A correlation in the three-level solid-on-solid model on the Shastry–Sutherland lattice

The infinite Shastry–Sutherland lattice has sites A, B, C and D in each cell (x,y). The bonds are A–B, A–B(−1,0), A–C, A–C(0,−1), A–D(−1,−1), B–C, B–D, B–D(0,−1), C–D, C–D(−1,0) and their translates, where a bare letter means cell 0. Each site has a height h = 0 to 2, with steps gᵢⱼ = |hᵢ − hⱼ|, and eᵢ is 1 at either wall (h = 0 or 2) and 0 between them. The Boltzmann weight has a factor (3/4)^gᵢⱼ for each bond and (2/3)^eᵢ for each site. Bound ⟨gᵢⱼ⟩ on sites B and C, averaged over the lattice's symmetries, in any periodic Gibbs state.

Bounds are rounded outwards (lower ones down, upper ones up), and the gaps between them come from the printed numbers.

Averaging over lattice symmetries and reflecting the heights keeps a state Gibbs. In a Gibbs state any finite set of free sites has Boltzmann probabilities given its boundary (the Dobrushin–Lanford–Ruelle equations), but the boundary's distribution is unknown. So any quantity's average lies between its least and greatest conditional mean, and terms that average to zero by symmetry may be added to it first. The tables give these conditional means, with one boundary state for each distinct row of means, and in each ⟨X⟩ is the wanted average.

Let site 0 = A be free, with the boundary 1 = B, 2 = B(−1,0), 3 = C, 4 = C(0,−1), 5 = D(−1,−1). Take X = g₀₅, Y = e₀, V = (e₁ + e₂ + e₃ + e₄ + e₅)/5 and W = e₅. By symmetry ⟨Y⟩ = ⟨V⟩ and ⟨Y⟩ = ⟨W⟩.
boundary | odds 0:1:2 | X | Y | V | W | X − (3/5)(Y − V) + (4/5)(Y − W) | X + (11/7)(Y − V) + (1/2)(Y − W)
00000 | 1048576:373248:59049 | 0.331795 | 0.747954 | 1 | 1 | 0.28139 | −0.190
00001 | 65536:41472:6561 | 0.635 | 0.635 | 4/5 | 0 | 1.242 | 0.693
00002 | 4096:2592:729 | 1.4540 | 0.6505 | 1 | 1 | 1.384 | 0.730
00010 | 65536:41472:6561 | 162/337 | 0.635 | 4/5 | 1 | 0.288 | 0.039
00011 | 4096:4608:729 | 0.5115 | 0.5115 | 3/5 | 0 | 0.974 | 0.628
00012 | 256:288:81 | 32/25 | 337/625 | 4/5 | 1 | 1.068 | 0.640
00020 | 4096:2592:729 | 0.5460 | 0.6505 | 1 | 1 | 0.476 | −0.178
00021 | 256:288:81 | 337/625 | 337/625 | 4/5 | 0 | 1.127 | 0.399
00022 | 16:18:9 | 50/43 | 25/43 | 1 | 1 | 1.079 | 0.296
00110 | 4096:4608:729 | 0.6431 | 0.5115 | 3/5 | 1 | 0.305 | 0.260
00111 | 256:512:81 | 337/849 | 337/849 | 2/5 | 0 | 0.716 | 0.591
00112 | 16:32:9 | 64/57 | 25/57 | 3/5 | 1 | 0.771 | 0.588
00120 | 256:288:81 | 18/25 | 337/625 | 4/5 | 1 | 0.508 | 0.080
00121 | 16:32:9 | 25/57 | 25/57 | 3/5 | 0 | 0.886 | 0.404
00122 | 1:2:1 | 1 | 1/2 | 4/5 | 1 | 0.780 | 0.279
00220 | 16:18:9 | 36/43 | 25/43 | 1 | 1 | 0.753 | −0.030
00221 | 1:2:1 | 1/2 | 1/2 | 4/5 | 0 | 1.080 | 0.279
01110 | 256:512:81 | 674/849 | 337/849 | 2/5 | 1 | 0.313 | 0.488
01111 | 144:512:81 | 225/737 | 225/737 | 1/5 | 0 | 0.486 | 0.623
01112 | 9:32:9 | 1 | 9/25 | 2/5 | 1 | 0.512 | 0.617
01120 | 16:32:9 | 50/57 | 25/57 | 3/5 | 1 | 0.525 | 0.343
01121 | 9:32:9 | 9/25 | 9/25 | 2/5 | 0 | 0.672 | 0.477
11110 | 144:512:81 | 674/737 | 225/737 | 1/5 | 1 | 0.296 | 0.733
11111 | 81:512:81 | 81/337 | 81/337 | 0 | 0 | 0.288 | 3483/4718
X − (3/5)(Y − V) + (4/5)(Y − W) is least at 00000, so ⟨X⟩ ≥ 0.2813. X + (11/7)(Y − V) + (1/2)(Y − W) is greatest at 11111, so ⟨X⟩ ≤ 3483/4718.

Using every such identity gives a linear program for the boundary states' probabilities. Each row below adds one set of free sites, which replaces any that it contains. Gaps are relative to |⟨gᵢⱼ⟩ − 8/9|, the distance from random states, which is 0.364 at the last row's midpoint.
region added | unknowns | ⟨gᵢⱼ⟩ ≥ | ⟨gᵢⱼ⟩ ≤ | gap | time
each single site | 70 | 0.434 | 0.575 | 39% | 0.02 s
D(−1,−1), A | 116 | 0.491 | 0.544 | 15% | 0.02 s
B(−1,0), A | 1,210 | 0.511 | 0.539 | 7.7% | 3 s

In row 2, the range is [0.413, 0.801] from one region and its own symmetries alone, [0.441, 0.562] with identities between single sites and [0.491, 0.546] with those between pairs. The largest shifts, in total variation, that each neighbour alone can cause in a site's distribution sum to as much as 5×0.1802 = 0.901, so Dobrushin's criterion proves the Gibbs state unique. With the weight (3/4)^(gᵢⱼ) changed to w^(gᵢⱼ), row 2 gives [0.031, 0.374] at w = 2/5, [0.238, 0.310] at w = 3/5, [0.623, 0.656] at w = 5/6 and [0.724, 0.736] at w = 10/11.